Positive operators on three qubits: is (A + B)² ≥ A²?

X, Y, Z are Pauli matrices, and a string is a product of them. Show that A and B are nonnegative, and decide whether (A + B)² ≥ A², as it would be for numbers.
  (a) A = 7 + 2X₁ − 4X₁X₃; B = 6 + Z₁X₂ + Z₂ − 4Z₁Z₂
  (b) A = 4 + 2X₁ − 2X₁X₃; B = 6 − 4Z₁X₂ − 3Z₂ − Z₁Z₂
  (c) A = 9 − 4X₁ − 4X₁X₃; B = 7 + 3Z₁X₂ − Z₂ + 4Z₁Z₂
  (d) A = 6 − 3X₁ − 3X₁X₃; B = 7 + 4Z₁X₂ − 3Z₂ + 2Z₁Z₂

Bounds are rounded outwards (lower ones down, upper ones up).

(a) A sum Σ aP of mutually anticommuting strings squares to Σ a², so it is at least −√(Σ a²). Splitting the terms into such groups,
  2X₁ − 4X₁X₃ ≥ −6 (term by term)
and A ≥ 1. Likewise
  Z₁X₂ − 4Z₁Z₂ ≥ −√(1 + 16) = −√17
  Z₂ ≥ −1
and B ≥ 5 − √17 ≥ 0.87. If A and B commuted, that would settle it. But AB − BA = −4iY₁X₂ + 16iY₁Z₂ + 8iY₁X₂X₃ − 32iY₁Z₂X₃.

Anticommuting pairs drop out of the symmetric product: AB + BA = 84 + 4X₁Z₂ + 24X₁ − 8X₁Z₂X₃ − 48X₁X₃ + 14Z₁X₂ + 14Z₂ − 56Z₁Z₂, and B² = 54 + 12Z₁X₂ − 8Z₁ + 12Z₂ − 48Z₁Z₂. The question is whether M = (A + B)² − A² = AB + BA + B² = 138 + 2H is nonnegative, where H = 2X₁Z₂ + 12X₁ − 4X₁Z₂X₃ − 24X₁X₃ + 13Z₁X₂ + 13Z₂ − 52Z₁Z₂ − 4Z₁.

Take these blocks side by side (unnormalized, with Z = 1 on ↑):
  2|↑↓⟩ − |↓↑⟩ − 7|↓↓⟩ on sites 1 and 2, with ⟨X₁⟩ = −14/27, ⟨Z₁⟩ = −23/27, ⟨Z₂⟩ = −26/27, ⟨X₁Z₂⟩ = 14/27, ⟨Z₁X₂⟩ = −7/27, ⟨Z₁Z₂⟩ = 22/27
  |↑⟩ − |↓⟩ on site 3, with ⟨X₃⟩ = −1
A term's mean is the product of its parts' means in the blocks. This gives ⟨H⟩ = 2·(14/27) + 12·(−14/27) − 4·(14/27)·(−1) − 24·(−14/27)·(−1) + 13·(−7/27) + 13·(−26/27) − 52·(22/27) − 4·(−23/27) = −1901/27 ≤ −70.4074. Then ⟨M⟩ = 138 + 2·(−1901/27) = −76/27 ≤ −2.8148, so the inequality is false. M's least eigenvalue (uncertified) is about −3.451.

(b) Grouping the terms,
  2X₁ − 2X₁X₃ ≥ −4 (term by term)
and A ≥ 0. Likewise
  −4Z₁X₂ − 3Z₂ ≥ −√(16 + 9) = −5
  −Z₁Z₂ ≥ −1
and B ≥ 0. But AB − BA = 16iY₁X₂ + 4iY₁Z₂ − 16iY₁X₂X₃ − 4iY₁Z₂X₃.

Now AB + BA = 48 − 12X₁Z₂ + 24X₁ + 12X₁Z₂X₃ − 24X₁X₃ − 32Z₁X₂ − 24Z₂ − 8Z₁Z₂, and B² = 62 − 48Z₁X₂ + 6Z₁ − 36Z₂ − 12Z₁Z₂. The question is whether M = AB + BA + B² = 110 + 2H is nonnegative, where H = −6X₁Z₂ + 12X₁ + 6X₁Z₂X₃ − 12X₁X₃ − 40Z₁X₂ − 30Z₂ − 10Z₁Z₂ + 3Z₁.

Take these blocks side by side:
  5|↑↑⟩ + 2|↑↓⟩ − 2|↓↑⟩ on sites 1 and 2, with ⟨X₁⟩ = ⟨X₁Z₂⟩ = −20/33, ⟨Z₁⟩ = ⟨Z₂⟩ = 25/33, ⟨Z₁X₂⟩ = 20/33, ⟨Z₁Z₂⟩ = 17/33
  |↑⟩ − |↓⟩ on site 3, with ⟨X₃⟩ = −1
This gives ⟨H⟩ = −6·(−20/33) + 12·(−20/33) + 6·(−20/33)·(−1) − 12·(−20/33)·(−1) − 40·(20/33) − 30·(25/33) − 10·(17/33) + 3·(25/33) = −1885/33 ≤ −57.1212. Then ⟨M⟩ = 110 + 2·(−1885/33) = −140/33 ≤ −4.2424, so the inequality is false. M's least eigenvalue is about −4.379.

(c) Grouping the terms,
  −4X₁ − 4X₁X₃ ≥ −8 (term by term)
and A ≥ 1. Likewise
  3Z₁X₂ + 4Z₁Z₂ ≥ −√(9 + 16) = −5
  −Z₂ ≥ −1
and B ≥ 1. But AB − BA = 24iY₁X₂ + 32iY₁Z₂ + 24iY₁X₂X₃ + 32iY₁Z₂X₃.

Now AB + BA = 126 + 8X₁Z₂ − 56X₁ + 8X₁Z₂X₃ − 56X₁X₃ + 54Z₁X₂ − 18Z₂ + 72Z₁Z₂, and B² = 75 + 42Z₁X₂ − 8Z₁ − 14Z₂ + 56Z₁Z₂. The question is whether M = AB + BA + B² = 201 + 8H is nonnegative, where H = X₁Z₂ − 7X₁ + X₁Z₂X₃ − 7X₁X₃ + 12Z₁X₂ − 4Z₂ + 16Z₁Z₂ − Z₁.

Take these blocks side by side:
  2|↑↑⟩ + 7|↓↑⟩ + 2|↓↓⟩ on sites 1 and 2, with ⟨X₁⟩ = ⟨X₁Z₂⟩ = 28/57, ⟨Z₁⟩ = −49/57, ⟨Z₂⟩ = 49/57, ⟨Z₁X₂⟩ = −28/57, ⟨Z₁Z₂⟩ = −41/57
  |↑⟩ + |↓⟩ on site 3, with ⟨X₃⟩ = 1
This gives ⟨H⟩ = 28/57 − 7·(28/57) + 28/57 − 7·(28/57) + 12·(−28/57) − 4·(49/57) + 16·(−41/57) + 49/57 = −1475/57 ≤ −25.8771. Then ⟨M⟩ = 201 + 8·(−1475/57) = −343/57 ≤ −6.0175, so the inequality is false. M's least eigenvalue is about −6.767.

(d) Grouping the terms,
  −3X₁ − 3X₁X₃ ≥ −6 (term by term)
and A ≥ 0. Likewise
  4Z₁X₂ − 3Z₂ ≥ −√(16 + 9) = −5
  2Z₁Z₂ ≥ −2
and B ≥ 0. But AB − BA = 24iY₁X₂ + 12iY₁Z₂ + 24iY₁X₂X₃ + 12iY₁Z₂X₃.

Now AB + BA = 84 + 18X₁Z₂ − 42X₁ + 18X₁Z₂X₃ − 42X₁X₃ + 48Z₁X₂ − 36Z₂ + 24Z₁Z₂, and B² = 78 + 56Z₁X₂ − 12Z₁ − 42Z₂ + 28Z₁Z₂. The question is whether M = AB + BA + B² = 162 + 2H is nonnegative, where H = 9X₁Z₂ − 21X₁ + 9X₁Z₂X₃ − 21X₁X₃ + 52Z₁X₂ − 39Z₂ + 26Z₁Z₂ − 6Z₁.

Take these blocks side by side:
  |↑↑⟩ + 3|↓↑⟩ + |↓↓⟩ on sites 1 and 2, with ⟨X₁⟩ = ⟨X₁Z₂⟩ = 6/11, ⟨Z₁⟩ = −9/11, ⟨Z₂⟩ = 9/11, ⟨Z₁X₂⟩ = −6/11, ⟨Z₁Z₂⟩ = −7/11
  |↑⟩ + |↓⟩ on site 3, with ⟨X₃⟩ = 1
This gives ⟨H⟩ = 9·(6/11) − 21·(6/11) + 9·(6/11) − 21·(6/11) + 52·(−6/11) − 39·(9/11) + 26·(−7/11) − 6·(−9/11) = −85. Then ⟨M⟩ = 162 + 2·(−85) = −8, so the inequality is false. M's least eigenvalue is about −8.167.